NH⁷⁺ at a bond length of 0.2: bounding the mean inverse distance from the nucleus of charge 1 from both sides by a moment bootstrap

An electron moves around two fixed nuclei on the z axis: A, of charge 7, at z = −0.1, and B, of charge 1, at z = 0.1. Its distances are a from A and b from B. E is the ground-state energy. In atomic units, without the constant Coulomb energy between A and B,
  H = −∇²/2 + V, with V = −7/a − 1/b.
Take it as known from a trial state that E ≤ −28.9034. The trial state's other means are not bounds, however. The task is to bound the mean inverse distance from the nucleus of charge 1 in the exact state, without a basis set.

Use the prolate spheroidal coordinates λ = 5(a + b) and μ = 5(a − b), and let p = λ² − μ², so that λ ≥ 1, −1 ≤ μ ≤ 1 and V = 60μ/p − 80λ/p. The lowest state is unique and has no nodes, so it is a function of λ and μ. With Δ = ∇²,
  |∇λ|² = 100(λ² − 1)/p, |∇μ|² = 100(1 − μ²)/p, ∇λ·∇μ = 0, Δλ = 200λ/p, Δμ = −200μ/p.
The quantity to bound is the mean of O = 10λ/p + 10μ/p. In the trial state, which comes from a large variational calculation, this mean is about 4.54 (computed).

Let ψ be the lowest state, ⟨X⟩ the mean of X with weight |ψ|², and g = ∇ ln ψ. For any function f, ⟨f(H − E)⟩ = 0, which after integrating by parts reads
  ⟨f|g|²/2 + f(V − E) − Δf/4⟩ = 0.
For any vector field Y, integrating by parts gives
  ⟨Y·g + div Y/2⟩ = 0,
where div(h∇v) = ∇h·∇v + hΔv. Here Y and ∇f must stay bounded near the charges, have no jumps, and grow at most like a power, so that no boundary term is left. The bootstrap keeps a few of these identities, forgets that they come from a wave function, and allows any probability distribution of the configuration and of g that satisfies them. The bound is the most extreme mean of any allowed distribution. An identity that this distribution already satisfies can't improve it alone. One that it violates may not either, if other distributions tie with it. To prove a bound, add the identities with multipliers, so that f and Y become sums. Completing the square in g gives
  ⟨f(V − E) − Δf/4 + div Y/2 − |Y|²/(2f)⟩ ≤ 0, provided that f ≥ 0.
As f ≥ 0, this stays true with E raised to −28.9034. Call the function in these brackets U. Then if O + U ≥ C everywhere, ⟨O⟩ ≥ C, and if O − U ≤ C everywhere, ⟨O⟩ ≤ C. “Proved” means that this was verified rigorously for all configurations by Bernstein subdivision. Proved bounds are rounded outwards. Limits are for ε → 0⁺, and a vanishing probability can still add to a mean that is large there. The distributions are rounded, so they meet even the kept identities only to within about 3% of their terms.

Each round scans a list of 26 simple identities for single additions, taking each f with its matching Y. It also looks for groups, by adding all the identities up to some degree and, if they gain, dropping the least useful in turn. It sets aside additions that gain too little, are numerically doubtful, or would bring more than 6 new identities or 14 in all. Of the rest it keeps the one with the largest estimate of ln(old gap/new gap)/(n + 1), even if another has a better bound. Here n is the number of identities added, and the gap is to the trial state's mean of O. Any other additions shown are picked afterwards, and only if their bounds are worse and don't nearly tie. The tests on the distributions also come afterwards, and play no part in the choice.

First the lower bound. Start with (1) and (2):
  (1) f = 1: ⟨|g|²⟩/2 + 60⟨μ/p⟩ − 80⟨λ/p⟩ − E = 0.
  (2) Y = ∇λ: ⟨∇λ·g⟩ + 100⟨λ/p⟩ = 0.
These alone give nothing beyond the range of O itself (computed).

Round 1. Some of the candidate identities:
  (3) Y = ∇μ: ⟨∇μ·g⟩ − 100⟨μ/p⟩ = 0.
  (4) f = λ: ⟨λ|g|²⟩/2 − 50⟨λ/p⟩ − 80⟨λ²/p⟩ + 60⟨λμ/p⟩ − E⟨λ⟩ = 0.
  (5) Y = λ∇λ: ⟨λ∇λ·g⟩ + 150⟨λ²/p⟩ − 50⟨1/p⟩ = 0.
Adding identities to those kept so far would give (computed):
  (3): ⟨O⟩ ≥ 4.4
  (4) and (5): ⟨O⟩ ≥ 2.2
Keep (3). With f = 1 and Y = 0.7∇λ + 0.7∇μ, ⟨O⟩ ≥ 4.403 is proved.
The allowed distribution with the smallest ⟨O⟩ is about this one (computed), which no wave function has:
  probability 0.812 at λ = 3, μ = −1 (on the axis, 0.20 from A), with g = −0.7∇λ − 0.7∇μ
  probability 0.11 at λ = 1, μ = −0.5 (between A and B, 0.050 from A), with g = −0.7∇λ − 0.7∇μ
  probability 0.078 at λ = 1, μ = 0 (between A and B, in the midplane), with g = −0.7∇λ − 0.7∇μ
  probability 0.087ε at λ = 1 + ε, μ = 1 (at B), with g = −0.7∇λ − 0.7∇μ

Round 2. Some of the candidate identities, tested on this distribution with E = −28.9034:
  (6) f = μ: ⟨μ|g|²⟩/2 + 50⟨μ/p⟩ − 80⟨λμ/p⟩ + 60⟨μ²/p⟩ − E⟨μ⟩ = 0.
    Here the left side is −21.2 − 6.6 + 26.7 + 10.9 − 25.1 ≈ −15.3.
  (7) Y = μ∇λ: ⟨μ∇λ·g⟩ + 100⟨λμ/p⟩ = 0.
    Here the left side is 56.8 − 33.4 ≈ 23.4.
  (4) as above.
    Here the left side is 64.3 − 28.6 − 94.5 − 20.1 + 75.8 ≈ −3.1.
  (5) as above.
    Here the left side is −171 + 177 − 18 ≈ −12.
  (8) Y = μ∇μ: ⟨μ∇μ·g⟩ + 50⟨1/p⟩ − 150⟨μ²/p⟩ = 0.
    Here the left side is 3.9 + 18.5 − 27.3 ≈ −4.9.
  (9) Y = λ∇μ: ⟨λ∇μ·g⟩ − 100⟨λμ/p⟩ = 0.
    Here the left side is −13.2 + 33.4 ≈ 20.2.
Adding identities to those kept so far would give (computed):
  (6) and (7): no gain (meaning under about 1% of what is left to gain)
  (4) and (5): no gain
  (4), (5), (6), (7), (8) and (9): ⟨O⟩ ≥ 4.509
Keep (4), (5), (6), (7), (8) and (9). Leaving one of them out would give, for example (computed):
  (4), (6), (7), (8) and (9) alone: ⟨O⟩ ≥ 4.411
  (4), (5), (6), (7) and (8) alone: ⟨O⟩ ≥ 4.410
With f = 1.04368 + 0.08366λ − 0.1076μ and Y = (0.7701 + 0.0636λ − 0.0833μ)∇λ + (0.66 + 0.06λ − 0.08μ)∇μ, ⟨O⟩ ≥ 4.507 is proved.

Round 3. Some of the candidate identities:
  (10) f = μ²: ⟨μ²|g|²⟩/2 − 50⟨1/p⟩ + 150⟨μ²/p⟩ − 80⟨λμ²/p⟩ + 60⟨μ³/p⟩ − E⟨μ²⟩ = 0.
  (11) Y = λμ∇λ: ⟨λμ∇λ·g⟩ + 150⟨λ²μ/p⟩ − 50⟨μ/p⟩ = 0.
  (12) Y = μ²∇λ: ⟨μ²∇λ·g⟩ + 100⟨λμ²/p⟩ = 0.
  (13) Y = λ²μ∇μ: ⟨λ²μ∇μ·g⟩ + 50⟨λ²/p⟩ − 150⟨λ²μ²/p⟩ = 0.
  (14) Y = λμ²∇μ: ⟨λμ²∇μ·g⟩ + 100⟨λμ/p⟩ − 200⟨λμ³/p⟩ = 0.
  (15) f = λμ: ⟨λμ|g|²⟩/2 + 60⟨λμ²/p⟩ − 80⟨λ²μ/p⟩ − E⟨λμ⟩ = 0.
Adding identities to those kept so far would give (computed):
  (11): no gain
  (10) and (12): ⟨O⟩ ≥ 4.524
  (13): ⟨O⟩ ≥ 4.518
  (14): ⟨O⟩ ≥ 4.517
  (11) and (15): ⟨O⟩ ≥ 4.516
Keep (10) and (12). Leaving one of them out would give, for example (computed):
  (10) alone: ⟨O⟩ ≥ 4.509
  (12) alone: ⟨O⟩ ≥ 4.519
With f = 0.99923 + 0.0862λ − 0.1334μ − 0.004μ² and Y = (0.73871 + 0.0655λ − 0.103μ − 0.005μ²)∇λ + (0.6234 + 0.06λ − 0.096μ)∇μ, ⟨O⟩ ≥ 4.5233 is proved.
The allowed distribution with the smallest ⟨O⟩ is about this one (computed), which no wave function has:
  probability 0.429 at λ = 2, μ = −0.83 (0.12 from A), with g = −0.744∇λ − 0.643∇μ
  probability 0.32 at λ = 1.85, μ = 0.37 (0.15 from B), with g = −0.741∇λ − 0.63∇μ
  probability 0.17 at λ = 5.11, μ = −0.39 (0.47 from A), with g = −0.746∇λ − 0.649∇μ
  probability 0.081 at λ = 1, μ = −0.54 (between A and B, 0.046 from A), with g = −0.742∇λ − 0.636∇μ

Round 4. Some of the candidate identities, tested on this distribution with E = −28.9034:
  (11) as above.
    Here the left side is 60.5 − 65.3 + 6.8 ≈ 2.0.
  (16) Y = λ²∇μ: ⟨λ²∇μ·g⟩ − 100⟨λ²μ/p⟩ = 0.
    Here the left side is −43.1 + 43.5 ≈ 0.4.
  (17) f = λ²: ⟨λ²|g|²⟩/2 + 50⟨1/p⟩ − 150⟨λ²/p⟩ − 80⟨λ³/p⟩ + 60⟨λ²μ/p⟩ − E⟨λ²⟩ = 0.
    Here the left side is 198 + 17 − 171 − 211 − 26 + 212 ≈ 19.
  (18) Y = λ²∇λ: ⟨λ²∇λ·g⟩ + 200⟨λ³/p⟩ − 100⟨λ/p⟩ = 0.
    Here the left side is −496 + 528 − 59 ≈ −27.
  (19) f = λμ²: ⟨λμ²|g|²⟩/2 − 50⟨λ/p⟩ + 100⟨λμ²/p⟩ − 80⟨λ²μ²/p⟩ + 60⟨λμ³/p⟩ − E⟨λμ²⟩ = 0.
    Here the left side is 22.2 − 29.4 + 24.2 − 37.0 − 9.5 + 23.9 ≈ −5.6.
  (14) as above.
    Here the left side is −6.7 − 22.3 + 31.8 ≈ 2.8.
  (15) as above.
    Here the left side is −23.9 + 14.5 + 34.8 − 25.3 ≈ 0.1.
  (20) Y = λμ²∇λ: ⟨λμ²∇λ·g⟩ + 150⟨λ²μ²/p⟩ − 50⟨μ²/p⟩ = 0.
    Here the left side is −53.8 + 69.3 − 6.8 ≈ 8.7.
Adding identities to those kept so far would give (computed):
  (11): no gain
  (16): no gain
  (17) and (18): ⟨O⟩ ≥ 4.5269
  (11) and (15): ⟨O⟩ ≥ 4.5276
  (14), (19) and (20): ⟨O⟩ ≥ 4.5290
Keep (14), (19) and (20). Leaving one of them out would give, for example (computed):
  (14) and (19) alone: ⟨O⟩ ≥ 4.5253
  (19) and (20) alone: ⟨O⟩ ≥ 4.5252
With f = 1.00314 + 0.091411λ − 0.1229μ − 0.0058μ² + 0.00342λμ² and Y = (0.74393 + 0.0695λ − 0.0935μ − 0.003μ² + 0.0026λμ²)∇λ + (0.635 + 0.061λ − 0.086μ + 0.0013λμ²)∇μ, ⟨O⟩ ≥ 4.5285 is proved.

Now the upper bound. Start with (1) and (2).
With f = 0.167 and Y = 0.234∇λ, ⟨O⟩ ≤ 11.6 is proved.
The allowed distribution with the largest ⟨O⟩ is about this one (computed), which no wave function has:
  probability 1 at λ = 3, μ = 1 (on the axis, 0.20 from B), with g = −1.4∇λ
  probability 1.4ε at λ = 1, μ = ε − 1 (at A), with g = −1.4∇λ
  probability 0.65ε at λ = 1 + ε, μ = 1 (at B), with g = −1.4∇λ

Round 1. Some of the candidate identities, tested on this distribution with E = −28.9034:
  (6) as above.
    Here the left side is 98.0 − 12.5 + 0 + 69.0 + 28.9 ≈ 183.4.
  (7) as above.
    Here the left side is −140 + 0 ≈ −140.
  (3) as above.
    Here the left side is 0 + 25.0 ≈ 25.0.
  (8) as above.
    Here the left side is 0 + 58 − 173 ≈ −115.
  (9) as above.
    Here the left side is 0 + 0 ≈ 0.00.
Adding identities to those kept so far would give (computed):
  (6) and (7): ⟨O⟩ ≤ 9.8
  (3): ⟨O⟩ ≤ 10.5
  (8): ⟨O⟩ ≤ 6.0
  (9): no gain
Keep (8). With f = 0.167 and Y = 0.17∇λ − 0.074μ∇μ, ⟨O⟩ ≤ 6 is proved.
The allowed distribution with the largest ⟨O⟩ is about this one (computed), which no wave function has:
  probability 0.75 at λ = 1.6, μ = −0.64 (0.096 from A), with g = −1.02∇λ − 0.28∇μ
  probability 0.25 at λ = 1.6, μ = 0.63 (0.097 from B), with g = −1.02∇λ + 0.28∇μ

Round 2. Some of the candidate identities, tested on this distribution with E = −28.9034:
  (9) as above.
    Here the left side is −6.1 + 24.1 ≈ 18.0.
  (3) as above.
    Here the left side is −3.8 + 15.0 ≈ 11.2.
  (4) as above.
    Here the left side is 62.0 − 37.1 − 95.1 − 14.4 + 46.2 ≈ −38.4.
  (21) Y = μ²∇μ: ⟨μ²∇μ·g⟩ + 100⟨μ/p⟩ − 200⟨μ³/p⟩ = 0.
    Here the left side is −1.6 − 15.0 + 12.5 ≈ −4.1.
  (5) as above.
    Here the left side is −118 + 178 − 23 ≈ 37.
  (17) as above.
    Here the left side is 99 + 23 − 178 − 152 − 23 + 74 ≈ −157.
  (18) as above.
    Here the left side is −189 + 380 − 74 ≈ 117.
Adding identities to those kept so far would give (computed):
  (9): ⟨O⟩ ≤ 5.80
  (4) and (5): no gain
  (3), (4), (17) and (21): ⟨O⟩ ≤ 4.86
  (3): ⟨O⟩ ≤ 5.56
  (17) and (18): no gain
Keep (3), (4), (17) and (21). Leaving one of them out would give, for example (computed):
  (3), (4) and (21) alone: ⟨O⟩ ≤ 5.20
  (3), (4) and (17) alone: ⟨O⟩ ≤ 5.26
With f = 0.9854 − 0.027λ + 0.0026λ² and Y = 0.736∇λ + (0.5 − 0.129μ − 0.03μ²)∇μ, ⟨O⟩ ≤ 4.87 is proved.
The allowed distribution with the largest ⟨O⟩ is about this one (computed), which no wave function has:
  probability 0.655 at λ = 1.69, μ = −0.26 (0.14 from A), with g = −0.777∇λ − 0.561∇μ
  probability 0.26 at λ = 3.9, μ = 1 (on the axis, 0.29 from B), with g = −0.8∇λ − 0.371∇μ
  probability 0.044 at λ = 2.05, μ = 1 (on the axis, 0.11 from B), with g = −0.782∇λ − 0.362∇μ
  probability 0.041 at λ = 1.2, μ = −1 (on the axis, 0.020 from A), with g = −0.769∇λ − 0.626∇μ

Round 3. Some of the candidate identities, tested on this distribution with E = −28.9034:
  (6) as above.
    Here the left side is 4.14 − 6.11 + 9.24 + 8.47 + 2.68 ≈ 18.42.
  (7) as above.
    Here the left side is −12.3 − 11.6 ≈ −23.9.
  (5) as above.
    Here the left side is −149 + 171 − 18 ≈ 4.
  (9) as above.
    Here the left side is −20.8 + 11.6 ≈ −9.2.
Adding identities to those kept so far would give (computed):
  (5), (6), (7) and (9): ⟨O⟩ ≤ 4.69
  (6) and (7): ⟨O⟩ ≤ 4.80
  (7): ⟨O⟩ ≤ 4.82
Keep (5), (6), (7) and (9). Leaving one of them out would give, for example (computed):
  (5), (6) and (7) alone: ⟨O⟩ ≤ 4.79
  (6), (7) and (9) alone: ⟨O⟩ ≤ 4.76
With f = 0.7804 − 0.087λ + 0.1147μ + 0.004λ² and Y = (0.5545 − 0.041λ + 0.09μ)∇λ + (0.46 − 0.053λ − 0.0383μ − 0.033μ²)∇μ, ⟨O⟩ ≤ 4.692 is proved.
The allowed distribution with the largest ⟨O⟩ is about this one (computed), which no wave function has:
  probability 0.479 at λ = 1.54, μ = −0.29 (0.13 from A), with g = −0.747∇λ − 0.621∇μ
  probability 0.2 at λ = 3.48, μ = −0.14 (0.33 from A), with g = −0.783∇λ − 0.55∇μ
  probability 0.18 at λ = 3.6, μ = −1 (on the axis, 0.26 from A), with g = −0.784∇λ − 0.679∇μ
  probability 0.071 at λ = 1.37, μ = −1 (on the axis, 0.037 from A), with g = −0.737∇λ − 0.709∇μ
  probability 0.045 at λ = 3.6, μ = 1 (on the axis, 0.26 from B), with g = −0.784∇λ − 0.312∇μ
  probability 0.025 at λ = 1.4, μ = 1 (on the axis, 0.040 from B), with g = −0.752∇λ − 0.403∇μ

Round 4. Some of the candidate identities, tested on this distribution with E = −28.9034:
  (15) as above.
    Here the left side is −24.7 + 14.6 + 33.5 − 24.8 ≈ −1.4.
  (11) as above.
    Here the left side is 59.2 − 62.9 + 6.5 ≈ 2.8.
  (18) as above.
    Here the left side is −467 + 524 − 60 ≈ −3.
  (12) as above.
    Here the left side is −26.8 + 24.3 ≈ −2.5.
  (22) f = μ³: ⟨μ³|g|²⟩/2 − 150⟨μ/p⟩ + 300⟨μ³/p⟩ − 80⟨λμ³/p⟩ + 60⟨μ⁴/p⟩ − E⟨μ³⟩ = 0.
    Here the left side is −5.7 + 19.4 − 21.4 + 9.8 + 7.6 − 5.6 ≈ 4.1.
  (23) Y = μ³∇λ: ⟨μ³∇λ·g⟩ + 100⟨λμ³/p⟩ = 0.
    Here the left side is 14.5 − 12.3 ≈ 2.2.
Adding identities to those kept so far would give (computed):
  (11) and (15): no gain
  (18): ⟨O⟩ ≤ 4.683
  (12): no gain
  (22) and (23): ⟨O⟩ ≤ 4.636
Keep (22) and (23). Leaving one of them out would give, for example (computed):
  (23) alone: no gain
  (22) alone: ⟨O⟩ ≤ 4.677
With f = 1.0205 − 0.097λ + 0.1283μ + 0.004λ² + 0.01μ³ and Y = (0.7247 − 0.047λ + 0.1μ + 0.008μ³)∇λ + (0.62 − 0.06λ − 0.04μ − 0.027μ²)∇μ, ⟨O⟩ ≤ 4.64 is proved.

Together, 4.5285 ≤ ⟨O⟩ ≤ 4.64.